Cluster expansion of a lattice gas on the stretched triangular lattice: how to share the energy among clusters

The infinite stretched triangular lattice consists of the integer points (x, y) with x + y even, with metric R² = x² + 5y². Each site has an occupation n = 0 or 1, and H = Σ V nᵢnⱼ + Σ W nᵢnⱼnₖ − Σ μ nᵢ, counting each pair once, with couplings labelled by symmetry class. W acts on every image of the triangle (0,0), (2,0), (1,1) (2 per site).

class | R² | example | pairs per site
1 | 4 | (0,0) to (2,0) | 1
2 | 6 | (0,0) to (1,1) | 2
4 | 16 | (0,0) to (4,0) | 1

Bound the ground-state energy per site, E₀, for (V₁, V₂, V₄, W, μ) = (6, 1, −1, 1, 1), (8, 6, −1, −2, 25) and (3, 2, −1, 1, 14).

Lower bounds given as decimals are rounded down. Gaps come from the printed bounds.

With spatial averages θ = ⟨n⟩, P = ⟨nᵢnⱼ⟩ and T = ⟨nᵢnⱼnₖ⟩, the energy per site is E = V₁P₁ + 2V₂P₂ + V₄P₄ + 2WT − μθ. If a cluster's energy ε averages to E over its symmetry images, then E₀ ≥ min ε. Equal shares divide each coefficient by the number of such terms in the cluster. Optimized shares, from a linear program, move weight between terms that are congruent under the lattice's symmetries. Consistent marginals also allow differences of congruent products that are not in H, which average to zero too. Every bound is checked exactly on all states. The clusters need not be nested, and a site's letter also stands for its value.

sites | cluster | terms in θ, P₁, P₂, P₄, T | states up to symmetry
6 | a (1,−1), b (−2,0), c (0,0), d (2,0), e (4,0), f (1,1) | 6, 3, 4, 2, 2 | 30
7 | a (0,0), b (2,0), c (−1,1), d (1,1), e (3,1), f (0,2), g (2,2) | 7, 4, 8, 1, 6 | 48
10 | a (−2,0), b (0,0), c (2,0), d (−3,1), e (−1,1), f (1,1), g (3,1), k (−2,2), l (0,2), m (2,2) | 10, 7, 12, 4, 10 | 312
12 | a (0,−2), b (2,−2), c (−1,−1), d (1,−1), e (3,−1), f (0,0), g (2,0), k (−1,1), l (1,1), m (3,1), o (0,2), p (2,2) | 12, 7, 16, 2, 12 | 1104

The 6-site cluster can be checked by hand. The table below lists its states up to symmetry, with their sums of the terms in θ, P₁, P₂, P₄, T, and their energies.
For (6, 1, −1, 1, 1), equal shares for (θ, P₁, P₂, P₄, T) are (−1/6, 2, 1/2, −1/2, 1), which gives ε₁ ≥ −5/6. Adding −(1/6)(a + f) + (1/6)(b + e), which averages to 0, gives ε₁′ ≥ −2/3.
For (8, 6, −1, −2, 25), equal shares are (−25/6, 8/3, 3, −1/2, −2), which gives ε₂ ≥ −50/3. Adding (1/2)(a + f) + (5/2)(b + e) − 3(c + d) − (1/2)(bc + de) + cd, which averages to 0, gives ε₂′ ≥ −32/3.
For (3, 2, −1, 1, 14), equal shares are (−7/3, 1, 1, −1/2, 1), which gives ε₃ ≥ −28/3. Adding (1/6)(a + f) + (2/3)(b + e) − (5/6)(c + d) + (2/3)(bc + de) − (4/3)cd, which averages to 0, gives ε₃′ ≥ −23/3.

abcdef | sums of its terms | 6ε₁ | 6ε₁′ | 6ε₂ | 6ε₂′ | 6ε₃ | 6ε₃′
000000 | 0, 0, 0, 0, 0 | 0 | 0 | 0 | 0 | 0 | 0
000001 | 1, 0, 0, 0, 0 | −1 | −2 | −25 | −22 | −14 | −13
000010 | 1, 0, 0, 0, 0 | −1 | 0 | −25 | −10 | −14 | −10
000011 | 2, 0, 0, 0, 0 | −2 | −2 | −50 | −32 | −28 | −23
000100 | 1, 0, 0, 0, 0 | −1 | −1 | −25 | −43 | −14 | −19
000101 | 2, 0, 1, 0, 0 | 1 | 0 | −32 | −47 | −22 | −26
000110 | 2, 1, 0, 0, 0 | 10 | 11 | −34 | −40 | −22 | −19
000111 | 3, 1, 1, 0, 0 | 12 | 12 | −41 | −44 | −30 | −26
001010 | 2, 0, 0, 1, 0 | −5 | −4 | −53 | −56 | −31 | −32
001011 | 3, 0, 1, 1, 0 | −3 | −3 | −60 | −60 | −39 | −39
001100 | 2, 1, 0, 0, 0 | 10 | 10 | −34 | −64 | −22 | −40
001101 | 3, 1, 2, 0, 1 | 21 | 20 | −35 | −62 | −18 | −35
001110 | 3, 2, 0, 1, 0 | 18 | 19 | −46 | −64 | −33 | −43
001111 | 4, 2, 2, 1, 1 | 29 | 29 | −47 | −62 | −29 | −38
010010 | 2, 0, 0, 0, 0 | −2 | 0 | −50 | −20 | −28 | −20
010011 | 3, 0, 0, 0, 0 | −3 | −2 | −75 | −42 | −42 | −33
010110 | 3, 1, 0, 1, 0 | 6 | 8 | −62 | −53 | −39 | −32
010111 | 4, 1, 1, 1, 0 | 8 | 9 | −69 | −57 | −47 | −39
011110 | 4, 3, 0, 2, 0 | 26 | 28 | −58 | −64 | −44 | −46
011111 | 5, 3, 2, 2, 1 | 37 | 38 | −59 | −62 | −40 | −41
100001 | 2, 0, 0, 0, 0 | −2 | −4 | −50 | −44 | −28 | −26
100011 | 3, 0, 0, 0, 0 | −3 | −4 | −75 | −54 | −42 | −36
100101 | 3, 0, 2, 0, 0 | 3 | 1 | −39 | −51 | −30 | −33
100111 | 4, 1, 2, 0, 0 | 14 | 13 | −48 | −48 | −38 | −33
101011 | 4, 0, 2, 1, 0 | −1 | −2 | −67 | −64 | −47 | −46
101101 | 4, 1, 4, 0, 2 | 32 | 30 | −36 | −60 | −14 | −30
101111 | 5, 2, 4, 1, 2 | 40 | 39 | −48 | −60 | −25 | −33
110011 | 4, 0, 0, 0, 0 | −4 | −4 | −100 | −64 | −56 | −46
110111 | 5, 1, 2, 1, 0 | 10 | 10 | −76 | −61 | −55 | −46
111111 | 6, 3, 4, 2, 2 | 48 | 48 | −60 | −60 | −36 | −36

For (6, 1, −1, 1, 1), take particles only where x − y ≡ 0 mod 4 (2-site cell). Its moments (θ, P₁, P₂, P₄, T) are (1/2, 0, 1/4, 1/2, 0), so E₀ ≤ −1/2. The table gives a lowest state of each cluster under equal shares, and its lower bounds. Gaps, in brackets, are relative to the ordering energy (a uniformly random configuration’s energy minus this one’s), 3/2 + 1/2 = 2. Consistent marginals gain nothing over optimized shares on these clusters.

sites | lowest state | equal | optimized
6 | 001010 | −5/6 (17%) | −2/3 (8.3%)
7 | 0010100 | −9/7 (39%) | −1/2
10 | 1010000101 | −9/10 (20%) | −1/2
12 | 001010010100 | −4/3 (42%) | −1/2

So E₀ = −1/2. On 6 sites equal shares pick 001010, which, averaged over the cluster's symmetries, gives ⟨b⟩ = 1/2 but ⟨a⟩ = 0, although these are congruent.

For (8, 6, −1, −2, 25), take vacancies only at (0,0), with periods (4,0), (2,2) (4-site cell). Its moments are (3/4, 1/2, 1/2, 3/4, 1/4), so E₀ ≤ −21/2. Gaps, in brackets, are relative to the ordering energy, −33/4 + 21/2 = 9/4. Consistent marginals gain nothing over optimized shares on these clusters.

sites | lowest state | equal | optimized
6 | 110011 | −50/3 (274%) | −32/3 (7.4%)
7 | 1110111 | −87/7 (86%) | −21/2
10 | 1111001111 | −167/14 (63%) | −21/2
12 | 111010110111 | −363/28 (110%) | −21/2

So E₀ = −21/2. On 6 sites equal shares pick 110011, which gives ⟨c⟩ = 0 but ⟨a⟩ = 1.

For (3, 2, −1, 1, 14), take vacancies only where x ≡ 0 mod 3 (3-site cell). Its moments are (2/3, 1/3, 1/3, 1/3, 0), so E₀ ≤ −22/3. Gaps, in brackets, are relative to the ordering energy, −21/4 + 22/3 = 25/12. Consistent marginals gain nothing over optimized shares on these clusters.

sites | lowest state | equal | optimized
6 | 110011 | −28/3 (96%) | −23/3 (16%)
7 | 1110111 | −19/2 (104%) | −22/3
10 | 1111001111 | −8.653 (63%) | −22/3
12 | 111011110111 | −197/21 (98%) | −22/3

So E₀ = −22/3.

The linear programs for the two largest clusters took 0.1 s on 10 sites and 0.6 s on 12 sites.